Seven quantum particles joined as a network of 12 bonds: bounds from springs

Seven distinguishable particles of mass 1 move in the three-dimensional continuum at zero total momentum. They are bonded along 12, 13, 15, 16, 25, 26, 34, 35, 36, 45, 46, 57, and H = Σpᵢ²/2mᵢ + Σ_bonds v(r), with ħ = 1. Bound the ground-state energy E for v = −1/r and v = r.

Bounds are rounded outwards (lower ones down, upper ones up), and the constants in their formulas in the safe direction. Percentages come from the printed numbers.

If the kinetic energy is at least Σap², with each p conjugate to its bond, then E is at least the sum of the lowest levels e(a) of ap² + v. The naive split divides each particle's 1/2m equally among its bonds. Any springs kr²/2 on the bonds give a split that wastes nothing: if their ground state has ⟨r²⟩ = (3/2)D on a bond, then a = kD²/2 and p = Σₗ⟨rₗ·r⟩pₗ/⟨r²⟩ (optimized Hall–Post). In the tables D, a and e are rounded down in turn, and sums count each bond of a row. For k = 1 the normal modes' z = ω² solve (z − 4)(z² − 8z + 14)(z³ − 12z² + 40z − 28) = 0, and are 0.949, 2.59, 4, 4.52, 5.41, 6.53, so Σω = ΣD ≈ 11.59.
bonds | naive a | D | a
12, 34 | 1/8 + 1/6 = 7/24 | 0.957900 | 0.458786
13 | 1/8 + 1/8 = 1/4 | 0.915800 | 0.419344
15, 35 | 1/8 + 1/10 = 9/40 | 0.890285 | 0.396303
16, 36 | 1/8 + 1/8 = 1/4 | 0.909808 | 0.413875
25, 45 | 1/6 + 1/10 = 4/15 | 0.958206 | 0.459079
26, 46 | 1/6 + 1/8 = 7/24 | 0.977729 | 0.477976
57 | 1/10 + 1/2 = 3/5 | 1.286774 | 0.827893

For v = −1/r, scaling gives e(a) = −0.25/a. The best springs obey k ∝ 1/D^(3/2), solved by iteration (0.06 s) and rounded.
bond | naive e | e at k = 1 | tuned k | D | a | e
12 (×2) | −0.8572 | −0.5450 | 0.87 | 1.0173 | 0.4501 | −0.5555
13 | −1.0000 | −0.5962 | 1 | 0.9275 | 0.4301 | −0.5813
15 (×2) | −1.1112 | −0.6309 | 1 | 0.9253 | 0.4280 | −0.5842
16 (×2) | −1.0000 | −0.6041 | 0.98 | 0.9380 | 0.4311 | −0.5800
25 (×2) | −0.9375 | −0.5446 | 0.84 | 1.0415 | 0.4555 | −0.5489
26 (×2) | −0.8572 | −0.5231 | 0.82 | 1.0550 | 0.4563 | −0.5479
57 | −0.4167 | −0.3020 | 0.2 | 2.7067 | 0.7326 | −0.3413
Summing over bonds gives E ≥ −10.9429 (naive), −6.5936 (k = 1) and −6.5556 (tuned k). Parabolas α + 0.139 kr²/2 that touch v lie above it, so envelope theory gives Σα + (3/2)Σω ≤ −8.7334 + 15.6128 × √0.139, and E ≤ −2.9125. A Gaussian with variances sD has ⟨H⟩ ≤ 3.9032/s − 9.3192/√s, so E ≤ −5.5625 at s = 0.702. Write it as exp(−ρ²/4s). Any function of this hyperradius ρ sees at most −0.86738∇² − 37.863/ρ in 18 dimensions, the operator that reproduces those terms, so E ≤ −5.7190.
Thus −6.5556 ≤ E ≤ −5.7190. Relative to the best upper bound, the three splits fall short by 91%, 15% and 15%, and the envelope misses by 49%. Tuning the springs closes 4% of the gap left at k = 1.

For v = r, scaling gives e(a) ≥ 2.3381 a^(1/3). The best springs obey k ∝ 1/√D, solved by iteration (0.07 s) and rounded.
bond | naive e | e at k = 1 | tuned k | D | a | e
12 (×2) | 1.550 | 1.80329 | 0.96 | 0.974143 | 0.455498 | 1.79897
13 | 1.472 | 1.75006 | 0.99 | 0.921629 | 0.420453 | 1.75160
15 (×2) | 1.422 | 1.71740 | 1 | 0.899145 | 0.404230 | 1.72877
16 (×2) | 1.472 | 1.74241 | 0.99 | 0.919029 | 0.418084 | 1.74830
25 (×2) | 1.504 | 1.80367 | 0.96 | 0.977645 | 0.458779 | 1.80328
26 (×2) | 1.550 | 1.82809 | 0.95 | 0.997769 | 0.472882 | 1.82157
57 | 1.972 | 2.19543 | 0.79 | 1.435344 | 0.813783 | 2.18289
Summing over bonds gives E ≥ 18.440 (naive), 21.73521 (k = 1) and 21.73627 (tuned k). Parabolas α + 0.819 kr²/2 that touch v lie above it, so envelope theory gives Σα + (3/2)Σω ≤ 7.673 + 16.962 × √0.819, and E ≤ 23.024. A Gaussian with variances sD has ⟨H⟩ ≤ 4.2404/s + 19.024 √s, so E ≤ 21.800 at s = 0.584. Functions of its hyperradius see at most −0.94232∇² + 4.5467 ρ in 18 dimensions, so E ≤ 21.786.
Thus 21.73627 ≤ E ≤ 21.786. Relative to the best upper bound, the three splits fall short by 15%, 0.23% and 0.23%, and the envelope misses by 5.7%. Tuning the springs closes 2% of the gap left at k = 1.